Casimir bounds for Cr₁₁ as a pair of 5-rings joined through a linking site

All 11 sites are Cr³⁺ (s = 3/2). H = Σ J Sᵢ·Sⱼ over 12 bonds (model values, cm⁻¹):
J = 16 on 1–11, 6–11
J = 4 on 1–2, 1–5, 2–3, 3–4, 4–5, 6–7, 6–10, 7–8, 8–9, 9–10
Bound E₀, the lowest of its 4,194,304 energies, by splitting H into solvable pieces.

Bounds are rounded outwards (lower ones down, upper ones up). Gaps, the slack and its shares come from the printed numbers.

If H is a sum of pieces, E₀ is at least the sum of their lowest eigenvalues. S(A) sums the spins on the sites A, so S(A)² = Σ s(s+1) + 2Σ Sᵢ·Sⱼ. Two such spins of sizes a and b, coupled to c (written a ⊗ b → c), have S(A)·S(B) = [c(c+1) − a(a+1) − b(b+1)]/2. Images are under the 8 symmetries generated by (7 10)(8 9), (2 5)(3 4) and (1 6)(2 7)(3 8)(4 9)(5 10).

Minimizing each bond, E₀ ≥ −10×4×(3/2)×(3/2 + 1) − 2×16×(3/2)×(3/2 + 1) = −270. That would need S₁·S(2,5,11) = −3×3.75 = −11.25, below its minimum −8.25.

A star is a site with some of its neighbours. A linear program shares the couplings among stars:
  2 S₁·S(2,5,11) ≥ −2×(3/2)×(9/2 + 1) = −16.5; likewise S₆·S(7,10,11)
  2 S₂·S(1,3) ≥ −2×(3/2)×(3 + 1) = −12; likewise S₅·S(1,4), S₇·S(6,8) and S₁₀·S(6,9)
  2 S₃·S(2,4) ≥ −2×(3/2)×(3 + 1) = −12; likewise S₄·S(3,5), S₈·S(7,9) and S₉·S(8,10)
  14 S₁₁·S(1,6) ≥ −14×(3/2)×(3 + 1) = −84
Pairs in several pieces get their full J: 2×2 = 4 on 1–2, 2–3, 3–4; 14 + 2 = 16 on 1–11 (and pairs equivalent by symmetry). So E₀ ≥ −2×16.5 − 4×12 − 4×12 − 84 = −213.

S(A)², S(B)² and S(A)·S(B) commute, so mixed pieces are solvable too, bonded or not:
  −(7/20) S(1,2,5)·S(3,4,11) + (1/10) S(1,2,5)² + (1/4) S(3,4,11)² is least at 1/2 ⊗ 1/2 → 1: −(7/20)×(1/4) + (1/10)×(3/4) + (1/4)×(3/4) = 7/40 [2 images]
  −(1/2) S(2,3)·S(1,5,11) + (9/20) S(2,3)² + (3/40) S(1,5,11)² is least at 2 ⊗ 9/2 → 13/2: −(1/2)×9 + (9/20)×6 + (3/40)×(99/4) = 9/160 [4 images]
  (49/20) S₁·S(2,5,11) + (2/5) S(2,5,11)² is least at 3/2 ⊗ 9/2 → 3: (49/20)×(−33/4) + (2/5)×(99/4) = −165/16 [2 images]
  (17/10) S₂·S(1,3) + (17/40) S(1,3)² is least at 3/2 ⊗ 3 → 3/2: (17/10)×(−6) + (17/40)×12 = −51/10 [4 images]
  (7/4) S₃·S(2,4) + (17/40) S(2,4)² is least at 3/2 ⊗ 3 → 3/2: (7/4)×(−6) + (17/40)×12 = −27/5 [4 images]
  (68/5) S₁₁·S(1,6) ≥ −(68/5)×(3/2)×(3 + 1) = −408/5
  −(1/10) S₂·S₁₁ ≥ −(1/10)×(3/2)×(3/2) = −9/40; likewise S₅·S₁₁, S₇·S₁₁ and S₁₀·S₁₁
Pairs in several pieces get their full J: 49/20 + 17/10 + 1/5 + 3/20 − 1/2 = 4 on 1–2; 17/20 − 7/20 − 1/2 = 0 on 1–3, 2–4; 68/5 + 49/20 + 2×3/20 − 7/20 = 16 on 1–11; 7/4 + 17/10 + 9/10 − 7/20 = 4 on 2–3; 4/5 + 1/5 − 2×1/2 = 0 on 2–5; 4/5 + 3/20 − 1/10 − 7/20 − 1/2 = 0 on 2–11; 2×7/4 + 1/2 = 4 on 3–4; 1/2 − 1/2 = 0 on 3–11 (and pairs equivalent by symmetry). Subtract the squares' s(s+1) terms, (79/5)×(15/4) = 237/4. So E₀ ≥ 2×7/40 + 4×9/160 − 2×165/16 − 4×51/10 − 4×27/5 − 408/5 − 4×9/40 − 237/4 = −1019/5.

Any state's mean energy bounds E₀ from above. A collinear state with 2, 4, 7, 9, 11 down frustrates 1–5, 6–10 and gives −2×36 − 8×9 + 2×9 = −126. In a coupled state Sᵢ acts as gᵢS(A) (projection theorem), with g = 1 at first. Joining A to B adds the energy K times the product S(A)·S(B), where K = Σ J gᵢgⱼ over the bonds between them:
  Align S(1,6) to 3: g = 1/2.
  Align S(2,4) to 3: g = 1/2.
  S(1,6) with S₁₁, 3 ⊗ 3/2 → 3/2: product (3.75 − 12 − 3.75)/2 = −6, K = 2×16×(1/2) = 16, energy −96; g scales by (12 − 6)/3.75 = 8/5 and −3/5.
  S(2,4) with S₃, 3 ⊗ 3/2 → 3/2: product (3.75 − 12 − 3.75)/2 = −6, K = 2×4×(1/2) = 4, energy −24; g scales by (12 − 6)/3.75 = 8/5 and −3/5.
  S(2,3,4) with S₅, 3/2 ⊗ 3/2 → 1: product (2 − 3.75 − 3.75)/2 = −2.75, K = 4×(4/5) = 3.2, energy −8.8; g scales by 1/2 and 1/2.
  S(1,6,11) with S(2,3,4,5), 3/2 ⊗ 1 → 1/2: product (0.75 − 3.75 − 2)/2 = −2.5, K = 4×(2/5)×(4/5) + 4×(1/2)×(4/5) = 2.88, energy −7.2; g scales by (3.75 − 2.5)/0.75 = 5/3 and −2/3.
  S(1…6,11) with S₁₀, 1/2 ⊗ 3/2 → 1: product (2 − 0.75 − 3.75)/2 = −1.25, K = 4×(4/3) = 16/3, energy −20/3; g scales by (0.75 − 1.25)/2 = −1/4 and 5/4.
  S(1…6,10,11) with S₉, 1 ⊗ 3/2 → 1/2: product (0.75 − 2 − 3.75)/2 = −2.5, K = 4×(5/4) = 5, energy −12.5; g scales by (2 − 2.5)/0.75 = −2/3 and 5/3.
  S(1…6,9,10,11) with S₇, 1/2 ⊗ 3/2 → 2: product (6 − 0.75 − 3.75)/2 = 0.75, K = 4×(2/9) = 8/9, energy 2/3; g scales by (0.75 + 0.75)/6 = 1/4 and 3/4.
  S(1…7,9,10,11) with S₈, 2 ⊗ 3/2 → 1/2: product (0.75 − 6 − 3.75)/2 = −4.5, K = 4×(3/4) + 4×(5/12) = 14/3, energy −21.
So E₀ ≤ −96 − 24 − 8.8 − 7.2 − 20/3 − 12.5 + 2/3 − 21 = −175.5, with S = 1/2.

method | certified E₀ | relative gap to −187.83
12 bonds | ≥ −270.00 | 44%
+ 17 stars | ≥ −213.00 | 13%
21 pieces as above | ≥ −203.80 | 8.5%
best mixed pieces found on pairs, ≤ 6 connected sites, stars or bicliques (<0.1 s) | ≥ −203.42 | 8.3%
SDP, ⟨O†O⟩ ≥ 0 for O linear in the spins (15 moments, <0.1 s) | ≥ −241.36 | 28%
SDP, O quadratic (298 moments, 0.3 s) | ≥ −189.50 | 0.89%
collinear | ≤ −126.00 | 33%
coupled | ≤ −175.50 | 6.6%
matrix-product state (80 multiplets kept, S = 1/2, 1 s) | ≤ −187.83 | 0

Uncertified ⟨Sᵢ·Sⱼ⟩, averaged over images, in the matrix-product state (coupled state in brackets): −1.76 (−0.83) on 1–2, −2.95 (−3.00) on 1–11, −3.00 (−2.93) on 2–3, −2.15 (−2.44) on 3–4. The last split's slack, −187.83 + 203.8 = 15.97, divides among its pieces by how far their means in that state (from unrounded correlations) exceed their minima:
piece | mean | minimum | share with images
−0.35 S(1,2,5)·S(3,4,11) + 0.1 S(1,2,5)² + 0.25 S(3,4,11)² | 2.66 | 0.175 | 31%
1.7 S₂·S(1,3) + 0.425 S(1,3)² | −4.29 | −5.1 | 20%
−0.5 S(2,3)·S(1,5,11) + 0.45 S(2,3)² + 0.075 S(1,5,11)² | 0.76 | 9/160 | 18%
2.45 S₁·S(2,5,11) + 0.4 S(2,5,11)² | −9.34 | −10.3125 | 12%
13.6 S₁₁·S(1,6) | −80.26 | −81.6 | 8%
1.75 S₃·S(2,4) + 0.425 S(2,4)² | −5.08 | −5.4 | 8%
−0.1 S₂·S₁₁ | −0.128 | −0.225 | 2%
Rounding makes the shares total 99%.